The one-dimensional soft-Coulomb model of [Li–He]²⁺

Three electrons on a continuous line repel by w(r) = 1/√(r² + 2.25), in atomic units. Fixed nuclei of charges 3 and 2 at x = −1.25 and 1.25 attract each with v(x) = −3/√((x + 1.25)² + 2.25) − 2/√((x − 1.25)² + 2.25). E is the lowest doublet, and E′ the lowest quartet. Nuclear repulsion is not included.

Bounds, including those on v and orbital energies, are rounded outwards (lower ones down, upper ones up). Gaps come from the printed numbers.

Cutting the line at ±12 with Neumann conditions can only lower E, and v ≥ −0.427 outside. With one, two or three electrons out there, their repulsion dropped and the rest bounded as below, the energy is at least −4.322 − 0.427 = −4.749, −2.421 − 2 × 0.427 = −3.275 or −3 × 0.427 = −1.281. So a lower bound for |x| < 12 holds on the whole line, up to −4.749.

At the nuclei, v(−1.25) = −2 − 2/√8.5 = −2.686 and v(1.25) = −3/√8.5 − 4/3 = −2.362. Inside the cuts, orbitals 1 to 6 have energies of at least −2.421, −1.942, −1.476, −1.124, −0.870, −0.688. Dropping w gives E ≥ −2 × 2.421 − 1.942 = −6.784.

A preliminary trial state gives E ≤ −5.46. Bazley's inequality w ≥ P[P(w + c)⁻¹P]⁻¹P − c holds for any projection P and shift c > 0. If P keeps the orbital products with energy under the cutoff −5.46 + 3c, all others stay at or above −5.46, and a finite matrix gives the bound. Projected singly, the pairs in the orbitals (1,1,2), even or odd under exchange, would trade means for harmonic means:
pair | number | ⟨w⟩ | 1/⟨1/(w + 0.02)⟩ − 0.02
(1,1) even | 1 | 0.533 | 0.503
(1,2) odd | 1.5 | 0.454 − 0.071 ≈ 0.383 | 0.355
(1,2) even | 0.5 | 0.454 + 0.071 ≈ 0.525 | 0.491
First order is about −6.784 + 0.533 + 1.5 × 0.383 + 0.5 × 0.525 ≈ −5.414. The cutoff −5.4 keeps ten doublets and gives −5.475. The best trial state's main configurations in the first eight orbitals have these uncertified weights.
orbitals | energy | in that matrix's lowest state | in the best trial state
(1,1,2) | −2 × 2.421 − 1.942 = −6.784 | 0.9405 | 0.9339
(1,2,3) | −2.421 − 1.942 − 1.476 = −5.839 | 0.0291 | 0.0323
(1,1,4) | −2 × 2.421 − 1.124 = −5.966 | 0.0223 | 0.0247
(1,1,3) | −2 × 2.421 − 1.476 = −6.318 | 0.0072 | 0.0072
(1,1,6) | −2 × 2.421 − 0.688 = −5.530 | 0.0003 | 0.0004
(1,2,2) | −2.421 − 2 × 1.942 = −6.305 | 0.0006 | 0.0003
all others | – | under 0.0005 | 0.0012

Rayleigh–Ritz with walls at ±12 gives upper bounds, and gaps are relative to w's effect, 1.32.
c | cutoff | Neumann states | lower | upper | gap | time
0.02 | −5.4 | 10 | −5.475 | −5.462 | 0.98% | 30 ms
0.2 | −4.86 | 27 | −5.4669 | −5.4635 | 0.26% | 30 ms
0.5 | −3.96 | 89 | −5.46480 | −5.46391 | 0.067% | 50 ms
1 | −2.46 | 385 | −5.46423 | −5.46408 | 0.011% | 0.11 s
1.5 | −0.96 | 1039 | −5.464151 | −5.464116 | 0.0027% | 0.59 s
So −5.464151 ≤ E ≤ −5.464116. Removing electrons in turn (the least spin is lowest, by Lieb–Mattis) leaves [Li–He]³⁺ in [−4.32171, −4.32170], costing 1.142406 to 1.142451, then [Li–He]⁴⁺ in [−2.42016, −2.42014], costing 1.90154 to 1.90157.

The same method encloses the other state.
state | bound without w (inside the cuts) | main orbitals and weight | lower | upper | minus E
lowest quartet | −5.839 | (1,2,3), 93% | −4.807058 | −4.807041 | [0.657058, 0.657110]

Moving the two nuclei gives:
distance | nuclear repulsion | that plus E | E′ − E
1.5 | 6w(1.5) = 2.8284 | [−3.03470, −3.03448] | [0.85536, 0.85567]
2 | 6w(2) = 2.4000 | [−3.26755, −3.26736] | [0.75538, 0.75564]
2.5 | 6w(2.5) = 2.05798302 | [−3.406168, −3.406132] | [0.657058, 0.657110]
3 | 6w(3) = 1.7889 | [−3.48204, −3.48191] | [0.57133, 0.57166]
4 | 6w(4) = 1.4045 | [−3.54797, −3.54786] | [0.46017, 0.46043]
The total falls at each step outwards.